A spin glass with unequal bonds on the square-octagon lattice, repeating every 24 sites

The infinite square-octagon lattice consists of the integer points (x, y) with exactly one coordinate divisible by 3, with metric R² = x² + y². Spins σ = ±1 have H = −Σ J σσ′, with bonds on the pairs at R² = 1 and those at 2. The couplings have periods (9,0) and (0,6). A cell's sites are a (1,0), b (2,0), c (4,0), d (5,0), e (7,0), f (8,0), g (0,1), h (3,1), i (6,1), j (0,2), k (3,2), l (6,2), m (1,3), n (2,3), o (4,3), p (5,3), q (7,3), r (8,3), s (0,4), t (3,4), u (6,4), v (0,5), w (3,5), x (6,5). Two letters name a bond, which may cross into the next cell. Unless listed, J = 1.

Sample 1: J = −1 on ch, di, dx, hk, kn, ot, pu, qr; J = −2 on bw, fg, jr, qu; J = 2 on tw, ux; J = −3 on ei, jm; J = 3 on lq, ms, op.
Sample 2: J = −1 on cd, cw, ef, fv, jm; J = −2 on ux; J = 2 on ab, av, ch, ei, lp, lq, mn, nt, op, tw; J = −3 on pu; J = 3 on fg, il, ko, qr.
Sample 3: J = −1 on bw, ch, dx, ef, gj, ms; J = −2 on cd, fv; J = 2 on lp, nt, qr, qu; J = −3 on ex, ux; J = 3 on ab, ag, di, ei, kn, lq, ot, sv, tw.
Sample 4: J = −1 on cd, di, gj, ko, ms, tw; J = −2 on nt; J = 2 on ab, dx, lp, mn, sv; J = −3 on fv, pu, qr; J = 3 on ef, jr, ot.

Bound each sample's ground-state energy per cell, E₀, over all configurations of the infinite lattice.

Per cell, E = −S + 2W, where S is the sum of the strengths |J|, and W is that sum over the broken (positive) terms. A loop with a negative product of J is frustrated: it must break a bond. If such loops are weighted so that those through each term add to at most its strength, their total weight is at most W. Those tried here repeat no letter, and loops must close in the infinite lattice.

Sample 1 has S = 52. Its shortest candidates have 4 terms (agfv, diex), and the best weights give W ≥ 2. Breaking ag, di in every cell would pay for these, but gives abwtnmsv no break. Allowing up to 8 terms (6 candidates) gives 3.
The certificate puts weight 1/2 on agfv, diex, abwtnmsv, abhknmjg, cdxupotw, cdilpokh. So E₀ ≥ −52 + 2·3 = −46.
Setting σ = −1 only on a, b, g, h, i, j, k, l, o, p, q breaks av, dx, hk, so W = 3 and E₀ = −46. The shortest loops proved 67% of W.

Sample 2 has S = 57. Its shortest candidates have 4 terms (agfv, bhcw, jmsr, lpuq), and the best weights give W ≥ 4. Breaking ag, bh, jm, qu in every cell would pay for these, but gives cdilpokh no break. Allowing up to 8 terms (8 candidates) gives 5.
The certificate puts weight 1 on agfv, bhcw, jmsr, lpuq, cdilpokh. So E₀ ≥ −57 + 2·5 = −47.
Setting σ = +1 only on c, f, g, h, j, u breaks ag, bh, hk, jr, qu, so W = 5 and E₀ = −47. The shortest loops proved 80% of W. A ground state can break terms with spare strength only at zero density, and here these are ab, av, dx, ef, ei, ex, fg, gj, il, kn, ko, lq, mn, nt, op, ot, pu, qr, sv, tw, ux.

Sample 3 has S = 64. Its shortest candidates have 4 terms (agfv, jmsr), and the best weights give W ≥ 2. Breaking av, jm in every cell would pay for these, but gives cdxupotw no break. Allowing up to 8, 10, 20 terms (4, 16, 294 candidates) gives 3, 7/2, 7/2.
The certificate puts weight 1 on cdxupotw; 1/2 on agfv, jmsr, abhknmjg, abwtnmsvfg, agjrqliefv. So E₀ ≥ −64 + 2·(7/2) = −57.
Setting σ = +1 only on a, b, c, f, g, x breaks av, bh, cw, ms, so W = 4 and E₀ ≤ −56. The bounds differ by 13% of the cost 2W, because bh, of strength 1, carries only weight 1/2. Other loops, and larger cells of spins (except copies of one cell with alternating signs), were not tried.

Sample 4 has S = 54. Its shortest candidates have 4 terms (agfv, diex, jmsr, lpuq), and the best weights give W ≥ 4. Breaking ag, di, jm, lq in every cell would pay for these, but gives abwtnmsv no break. Allowing up to 8 terms (8 candidates) gives 5.
The certificate puts weight 1 on agfv, diex, jmsr, lpuq, cdxupotw. So E₀ ≥ −54 + 2·5 = −44.
Setting σ = −1 only on e, f, g, i, l, o, p, q, t breaks ag, cd, ex, ms, qu, so W = 5 and E₀ = −44. The shortest loops proved 80% of W. Strength is spare on ab, bh, bw, ch, ef, fv, gj, hk, il, jr, kn, ko, lp, mn, nt, ot, pu, qr, sv.

All this took 0.3 s.